The ground-state spin of Fe₇ as a sulfide-bridged vertex-sharing double cubane

Sites 1, 5, 6, 7 are Fe²⁺ (s = 2); sites 2, 3, 4 are Fe³⁺ (s = 5/2). H = Σ J Sᵢ·Sⱼ over 12 bonds (model values, cm⁻¹):
J = 300 on 2–3
J = 250 on 2–4, 3–4
J = 150 on 1–2, 1–3, 1–4, 4–5, 4–6, 4–7, 5–6, 5–7, 6–7
Without diagonalizing, which total spin from 1/2 to 31/2 has the least energy E(S)? M is the total Sᶻ.

Bounds are rounded outwards (lower ones down, upper ones up). Differences and the percentage come from the printed bounds.

Lieb–Mattis fails on the loop 1–2–3–1, with its 3 antiferromagnetic bonds. A best collinear state turns 2, 4, 5 down and frustrates 1–3, 2–4, 4–5, 6–7, for an energy −11300 + 2×3662.5 = −3975 and |M| = 3/2.

S(A) sums the spins on the sites A, and a ⊗ b → c gives the sizes of two spins and of their sum. In a coupled state Sᵢ acts as gᵢS(A) (projection theorem), with g = 1 at first. Joining A to B adds the energy K times the product S(A)·S(B), where K = Σ J gᵢgⱼ over the bonds between them:
  Align S(1,6) to 4: g = 1/2.
  S₂ with S₃, 5/2 ⊗ 5/2 → 1: product (2 − 8.75 − 8.75)/2 = −7.75, K = 300, energy −2325; g scales by 1/2 and 1/2.
  S₅ with S₇, 2 ⊗ 2 → 0: product (0 − 6 − 6)/2 = −6, K = 150, energy −900.
  S(1,6) with S(2,3), 4 ⊗ 1 → 5: product (30 − 20 − 2)/2 = 4, K = 2×150×(1/2)×(1/2) = 75, energy 300; g scales by (20 + 4)/30 = 4/5 and 1/5.
  S(1,2,3,6) with S₄, 5 ⊗ 5/2 → 5/2: product (8.75 − 30 − 8.75)/2 = −15, K = 2×150×(2/5) + 2×250×(1/10) = 170, energy −2550.
So min E ≤ −2325 − 900 + 300 − 2550 = −5475, with S = 5/2 carried by S(1,2,3,4,6). A matrix-product state certifies E(5/2) ≤ −5496. Any sector with a lower bound above that is out.

Split H − 325M into solvable pieces, whose minima add up to a lower bound. M′ is a piece's own M:
  50 S₂·S₃ − 100M′ is least at 5/2 ⊗ 5/2 → 1: 50×(−7.75) − 100×1 = −487.5
  50 S(2,3,4)² is least at spin 1/2: 50×0.75 = 37.5
  75 S(1,2,3,4)² − 225M′ is least at spin 1/2: 75×0.75 − 225×(1/2) = −56.25
  75 S(4,5,6,7)² − 325M′ is least at spin 3/2: 75×3.75 − 325×(3/2) = −206.25
Bonds in several pieces get their full J: 150 + 100 + 50 = 300 on 2–3; 150 + 100 = 250 on 2–4. The pieces' fields total 225 on 1; 225 + 100 = 325 on 2, 3; 325 + 225 = 550 on 4; 325 on 5, 6, 7. The field missing or in excess on single spins costs at most 100×2 + 225×(5/2) = 762.5. Subtract the squares' s(s+1) terms, 5737.5. The sum is −487.5 + 37.5 − 56.25 − 206.25 − 762.5 − 5737.5 = −7212.5, so at M = S, E(S) ≥ −7212.5 + 325S. That reaches −5496 at S ≈ 5.28, and excludes S ≥ 11/2.

A moment bound minimizes ⟨H⟩ requiring only ⟨O†O⟩ ≥ 0 for spin polynomials O of a given degree (at degree 3, scalars and vectors on connected sites), and that S² acts as S(S+1) in the moments used. Optimality adds two facts about a sector's lowest state: ⟨[H, Sᵢ·Sⱼ×Sₖ]⟩ = 0, and ⟨[O, [H, O]]⟩ ≥ 0 for O = Σ c Sᵢ·Sⱼ. Certified bounds on E(S) (costs are for S = 5/2), with a dash where one wasn't run:
S | multiplets | degree 1 (8 moments, <0.1 s) ≥ | degree 2 (61, <0.1 s) ≥ | + optimality (61, 0.2 s) ≥ | + degree 3 (231, 1 s) ≥ | trial ≤
1/2 | 674 | −5596.7 | −5342.1 | – | – | –
3/2 | 1250 | −5795.2 | −5475.5 | −5475.4 | −5474.0 | −5434.8
5/2 | 1650 | −5922.1 | −5501.9 | −5501.5 | −5499.3 | −5496.0
7/2 | 1835 | −5945.0 | −5423.0 | −5422.4 | −5418.8 | −5410.7
9/2 | 1812 | −5866.3 | −5240.2 | – | – | –
The spins not listed are already excluded.

Degree 1 removes none; degree 2 removes S = 1/2, 3/2, 7/2 and 9/2. E(5/2) is enclosed to 3.3 cm⁻¹ (0.060% of 5496). So the ground state has S = 5/2, and not the collinear 3/2. The lowest level of another spin lies between −5474 + 5496 = 22 and −5434.8 + 5499.3 = 64.5 cm⁻¹ higher.

Uncertified mean ⟨Sᶻᵢ⟩ at M = S = 5/2 in the last relaxation (trial state in brackets): 1.78 (1.79) on {1}, 0.31 (0.35) on {2,3}, −1.74 (−1.73) on {4}, 0.61 (0.58) on {5,6,7}. Over all sites they add up to M, apart from rounding.